How strongly can an electron–hole liquid bind?

Electrons of charge −1 and principal masses 1, 1 and 2 neutralize holes of charge 1 and principal masses 4, 4 and 12, in three dimensions, with Coulomb forces, in Hartree units. Both are fermions, whose numbers of flavours (spins and valleys, electrons first) are (1, 1), (6, 1), (8, 2), (12, 4) or (12, 8). We bound e, the least energy per hole over all numbers of particles.

The ratios of lower to upper bounds come from the printed numbers, and are rounded up.

Freeze one species, and let the other, with ν flavours and density ρ, move among them. By the Lieb–Thirring inequality its kinetic energy is at least K∫ρ^(5/3), with K = 0.3(6π²/(1.456ν))^(2/3)/m, where the geometric mean mass m is 1.26 for electrons and 5.769 for holes. Each step is rounded to the safe side.

Baxter's inequality bounds the whole Coulomb energy by −pΣ1/Dᵢ, Dᵢ being a moving particle's distance to the nearest frozen one, and p = 3. Add and subtract μ for each moving particle. Minimizing over ρ, the well (p/r − μ)₊ around each frozen particle costs at most w/√μ, with w = (π²/2)(0.6/K)^(3/2)p³. So e ≥ −μ − w/√μ.

Flavours | (1, 1) | (6, 1) | (8, 2) | (12, 4) | (12, 8)
electrons move: K | 2.815 | 0.8527 | 0.7039 | 0.5372 | 0.5372
w | 13.12 | 78.65 | 104.9 | 157.3 | 157.3
best μ | 3.50 | 11.6 | 14.0 | 18.4 | 18.4
e ≥ | −10.6 | −34.7 | −42.1 | −55.1 | −55.1
holes move: K | 0.6150 | 0.6150 | 0.3874 | 0.2440 | 0.1537
w | 128.4 | 128.4 | 256.9 | 513.8 | 1028
best μ | 16.0 | 16.0 | 25.5 | 40.4 | 64.2
e ≥ | −48.1 | −48.1 | −76.4 | −122 | −193

Thomas–Fermi theory keeps the screening. By Teller's theorem its molecules lie above their separate atoms. For an atom of charge z, any screened potential zχ(br)/r with χ(0) = 1 gives E ≥ −1.6π(0.6/K)^(3/2)z^(5/2)I/√b − z²bJ/2, with I = ∫χ^(5/2)dy/√y and J = ∫χ′²dy. The best b turns that into −cz^(7/3)/K.

χ(y) | I, a Beta function | J | c ≤
(1 − y)², cut at 1 | B(1/2, 6) = 0.7388 | 4/3 | 2.376
(1 − y)⁵, cut at 1 | B(1/2, 27/2) = 0.4869 | 25/9 | 2.298
(1 + y)^(−1/2) | B(1/2, 3/4) = 2.396 | 1/8 | 2.365
(1 + y)^(−3/2) | B(1/2, 13/4) = 1.022 | 9/16 | 2.212

By the Lieb–Oxford inequality, exchange and correlation gain at most 1.64∫ρ^(4/3). A share x of the kinetic energy caps that at 1.64²/(4xK) for each moving particle. So e ≥ −a/(1 − x) − s/x, which at best is −(√a + √s)², with the atoms' a = 2.212/K and s = 0.6724/K. Finally, split H = (T₁ + θV) + (T₂ + (1 − θ)V) to use both kinetic energies. Bounds −A and −B go with the coupling's square, so e ≥ −θ²A − (1 − θ)²B, or −AB/(A + B) at best.

Flavours | (1, 1) | (6, 1) | (8, 2) | (12, 4) | (12, 8)
electrons move: a | 0.7858 | 2.595 | 3.143 | 4.118 | 4.118
s | 0.2389 | 0.7886 | 0.9553 | 1.252 | 1.252
e ≥ | −1.90 | −6.25 | −7.57 | −9.92 | −9.92
holes move: a | 3.597 | 3.597 | 5.710 | 9.066 | 14.40
s | 1.094 | 1.094 | 1.736 | 2.756 | 4.375
e ≥ | −8.66 | −8.66 | −13.8 | −21.9 | −34.7
electrons' θ, by Teller | 0.82 | 0.58 | 0.65 | 0.69 | 0.78
e ≥, both, by Baxter | −8.69 | −20.2 | −27.2 | −38.0 | −42.9
e ≥, both, by Teller | −1.56 | −3.64 | −4.89 | −6.83 | −7.72

From above, distant excitons with a spherical 1s orbital and the direction-averaged reduced mass 36/37 give e ≤ −0.4864. Fermi seas at hole density n give tn^(2/3) − un^(1/3), or −u²/(4t) at best.

Flavours | (1, 1) | (6, 1) | (8, 2) | (12, 4) | (12, 8)
t, kinetic | 4.408 | 1.886 | 1.403 | 1.004 | 0.8877
u, exchange | 1.827 | 1.413 | 1.179 | 0.9732 | 0.8554
e ≤, seas | −0.189 | −0.264 | −0.247 | −0.235 | −0.206
best lower/best upper | 3.21 | 7.49 | 10.1 | 14.1 | 15.9

So the matter is stable, and its binding is known to within a factor that runs from 3.21 to 15.9.